Closed-walk bounds for the Γ-matrix Kitaev model on the staggered dimer cubic lattice, K = (1, 3, 2)

Eight-level systems, each with seven anticommuting Hermitian matrices Γ that square to 1, sit on the infinite staggered dimer cubic lattice. Its 3D cell has two sites (A1, A2), and A2(−1,1,1) is A2 shifted by (−1,1,1) cells. Each cell's six bonds form three symmetry classes:
class 1, K₁ = 1: A1–A2 (making dimers)
class 2, K₂ = 3: A1–A2(−1,1,1) (making dimers)
class 3, K₃ = 2: A1–A2(−1,0,0), A1–A2(0,0,1), A1–A2(−1,1,0), A1–A2(0,1,1) (making sheets)
A site uses a different Γ for each of its bonds in H = Σ K ΓᵢΓⱼ. Bound the ground-state energy per site, e, without assuming a flux sector.

Bounds are rounded outwards (lower ones down, upper ones up), and any percentage after “over” down. Gaps come from the printed bounds.

Kitaev's mapping turns H into free Majorana fermions with conserved bond signs uᵢⱼ = −uⱼᵢ = ±1. For the best signs, e = −⟨|ε|⟩/2, averaged over the eigenvalues ε of Mᵢⱼ = iKuᵢⱼ. Row sums show |ε| ≤ 12. The moments μₙ = ⟨εⁿ⟩ count closed walks, and odd loops cancel against their reverses. Let w₁, w₂ be the mean product of iu around these loops, from −1 (π flux) to 1:
w₁: A1–A2–A1(1,0,0)–A2(0,1,1), four squares a cell
w₂: A1–A2(0,0,1)–A1(1,0,1)–A2(0,1,1), two squares a cell
With ΣK² = 26 at A1,
  μ₂ = 26
  μ₄ = 1206 + 192w₁ + 128w₂
  μ₆ = 67076 + 24768w₁ + 16896w₂ + 16608v
where −1 ≤ v ≤ 1 averages the 44 further loops a cell that 6 steps can trace.

Cauchy–Schwarz gives e ≥ −√μ₂/2 ≥ −2.5496. An even polynomial that touches t = |ε| from above at 5 and 8 uses more:
  334400 + 26601t² − 218t⁴ + t⁶ − 175760t = (t − 5)²(t − 8)²(209 + 26t + t²) ≥ 0.
Averaging gives 175760⟨|ε|⟩ ≤ 830194 − 17088w₁ − 11008w₂ + 16608v, which is at most 874898, at w₁ = −1, w₂ = −1 and v = 1. So e ≥ −437449/175760 > −2.4889.

For a trial sector, take u = 1 along each bond as listed, but −1 on A1–A2(−1,1,1), A1–A2(0,0,1), A1(0,0,1)–A2(−1,1,2) and A1(0,0,1)–A2(−1,1,1), repeated by (1,0,1), (1,−1,−1) and (0,1,0). Then w₁ = −1 and w₂ = −1, and this sector has μ₄ = 886 and μ₆ = 34340. Hölder's inequality gives e ≤ −√(μ₂³/μ₄)/2 ≤ −2.2269, and polynomials under |ε| of degree 8 and 32 give −2.3662 and −2.4194. An uncertified band sum is −2.4211.

Any even polynomial above |ε| on [0, 12] bounds e from below once every loop is given its worst flux. A linear program picks one of each degree, and Sturm's theorem checks it. The last two columns describe the uncertified optimum, and like the gap they use the loop relations.
degree | loop types | e ≥ | with loop relations | relative gap to −2.4194 | touches at t | w₁, w₂
2 | 0 | −2.5496 | −2.5496 | 5.4% | 5.1 | –
4 | 2 | −2.5133 | −2.5133 | 3.9% | 4.9, 12.0 | −1, −1
6 | 11 | −2.4871 | −2.4446 | 1.0% | 3.7, 6.7 | −0.95, −0.95
8 | 53 | −2.4871 | −2.4401 | 0.86% | 3.4, 6.3, 12.0 | −1, −1
The 1288 loop relations at degree 8 are among the linear inequalities that follow when two loops' signs fix that of a third.

The best lower bound is the table's entry for degree 8 with loop relations, from a separate polynomial that isn't printed. So −2.4401 ≤ e ≤ −2.4194. At degree 8 with the loop relations, w₁ ≥ −0.66 would force e ≥ −2.4191, so over 83% of those squares have π flux; and w₂ ≥ −0.31 would force e ≥ −2.4193, so over 65% of those squares have π flux.